Effective mass along ∇z from the ground state's density, in a base-centred orthorhombic lattice with space group Ama2

In the infinite continuum, H = −∇² + (∇²√ρ)/√ρ has ground state √ρ, where

ρ = 1 − 0.4 C₁ − 0.4 C₂ + 0.6 C₃
C₁ = cos y cos z
C₂ = cos y sin z
C₃ = sin x sin y cos z

The coordinates are the phases of the reciprocal basis vectors, in which ∇² = ∂x² + 1.5∂y² + 2∂z². For small k along ∇z the lowest band is φ|k|². Bound φ = m/m*, which is also a mean-field condensate's superfluid fraction at this density.

Bounds are rounded outwards (lower ones down, upper ones up). Percentages come from the printed numbers.

For periodic u, the state √ρ exp(iκ(z + u)) has energy κ²J, where J = ⟨ρ|∇(z + u)|²⟩ is a mean over the cell. The best u is exact to order κ², so φ = min J/2. Subdividing the cell proves 0.23 ≤ ρ ≤ 1.77, so φ ≥ 0.23. By Cauchy–Schwarz, any conserved current also gives a lower bound. A uniform one gives φ ≥ 1/⟨1/ρ⟩ ≥ 0.85, and straight streamlines (Leggett) the mean of each line's harmonic mean, φ ≥ 0.86. At fixed z, ρ averages to 1, so no u(z) improves on φ ≤ 1.

Any u has a residual r = ∇·ρ∇(z + u), and correcting it would lower J by exactly ⟨r (−∇·ρ∇)⁻¹ r⟩. Replacing ρ there by its extremes puts the minimum between J − R/0.23 and J − R/1.77, where R = ⟨r (−∇²)⁻¹ r⟩. These 13 waves are needed, with −∇²f = tf:

wave | t | mean square
f₁ = cos y cos z | 3.5 | 1/4
f₂ = cos y sin z | 3.5 | 1/4
f₃ = sin x sin y sin z | 4.5 | 1/8
f₄ = cos 2y | 6 | 1/2
f₅ = sin x sin 2y | 7 | 1/4
f₆ = cos 2z | 8 | 1/2
f₇ = sin 2z | 8 | 1/2
f₈ = cos 2x sin 2z | 12 | 1/4
f₉ = cos 2y cos 2z | 14 | 1/4
f₁₀ = cos 2y sin 2z | 14 | 1/4
f₁₁ = sin x sin 2y cos 2z | 15 | 1/8
f₁₂ = sin x sin 2y sin 2z | 15 | 1/8
f₁₃ = cos 2x cos 2y sin 2z | 18 | 1/8

∇z·∇C₁ = −2 f₂, ∇z·∇C₂ = 2 f₁ and ∇z·∇C₃ = −2 f₃. So u = 0 has r = −0.8 f₁ + 0.8 f₂ − 1.2 f₃ and R = 0.8²×(1/4)/3.5 + 0.8²×(1/4)/3.5 + 1.2²×(1/8)/4.5 ≈ 0.1314, giving 0.714 ≤ φ ≤ 0.963, which gains nothing from below. Next vary u in f₁, f₂ and f₃.

−∇·(C₁∇f₁) = (3/4) f₄ + f₆ + (7/4) f₉
−∇·(C₂∇f₁) = f₇ + (7/4) f₁₀
−∇·(C₃∇f₁) = (3/4) f₅ + (7/4) f₁₁
−∇·(C₁∇f₂) = f₇ + (7/4) f₁₀
−∇·(C₂∇f₂) = (3/4) f₄ − f₆ − (7/4) f₉
−∇·(C₃∇f₂) = (7/4) f₁₂
−∇·(C₁∇f₃) = 2 f₁₂
−∇·(C₂∇f₃) = f₅ − 2 f₁₁
−∇·(C₃∇f₃) = (1/2) f₇ − (3/4) f₈ − (7/8) f₁₀ + (9/8) f₁₃

With coefficients c₁, c₂ and c₃, J = 2 + 0.4 c₁ − 0.4 c₂ + 0.3 c₃ + 0.875 c₁² + 0.875 c₂² + 0.5625 c₃². Near its minimum, u = −0.23 f₁ + 0.23 f₂ − 0.27 f₃ has J ≈ 1.8686 and
r = 0.005 f₁ − 0.005 f₂ + 0.015 f₃ − 0.0045 f₅ − 0.184 f₆ + 0.081 f₇ − 0.1215 f₈ − 0.322 f₉ − 0.14175 f₁₀ + 0.4575 f₁₁ − 0.4575 f₁₂ + 0.18225 f₁₃.
Then R ≈ 0.00877 (its largest parts being 24% from f₆, 21% from f₉ and 20% from f₁₂), so 0.915 ≤ φ ≤ 0.932. The best u has the symmetry of ∇z·∇ρ, and all such waves up to a cutoff give:

symmetrized waves in u | J/2 ≤ | φ ≥ | φ ≤ | width/(1 − φ) | time
5 with t ≤ 4.5 | 0.935 | 0.915 | 0.932 | 24% | 1 ms
14 with t ≤ 12 | 0.933 | 0.919 | 0.932 | 18% | 1 ms
34 with t ≤ 19.5 | 0.9295 | 0.9280 | 0.9293 | 1.8% | 2 ms
77 with t ≤ 36 | 0.92910 | 0.92887 | 0.92908 | 0.30% | 8 ms
177 with t ≤ 64.5 | 0.929035 | 0.929017 | 0.929033 | 0.023% | 5 ms
393 with t ≤ 112.5 | 0.9290291 | 0.9290278 | 0.9290290 | 0.0017% | 12 ms

So 1.0763926 ≤ m*/m ≤ 1.0763941. Second order in ρ − 1 gives 1 − 0.1314/2, which is provably too high, by about 7.4% of 1 − φ. Along ∇x, φ lies in [0.9893, 0.9894], so that direction is lighter. Along ∇y, φ lies in [0.9468, 0.9469], so that direction is lighter.

Changing the modulation gives:

ρ | second order | certified φ
1 − 0.2 C₁ − 0.2 C₂ + 0.3 C₃ | 0.9836 | [0.9832, 0.9833]
1 − 0.4 C₂ + 0.6 C₃ | 0.9571 | [0.9549, 0.9550]
1 − 0.4 C₁ + 0.6 C₃ | 0.9571 | [0.9547, 0.9548]
1 − 0.4 C₁ − 0.4 C₂ | 0.9543 | [0.9520, 0.9521]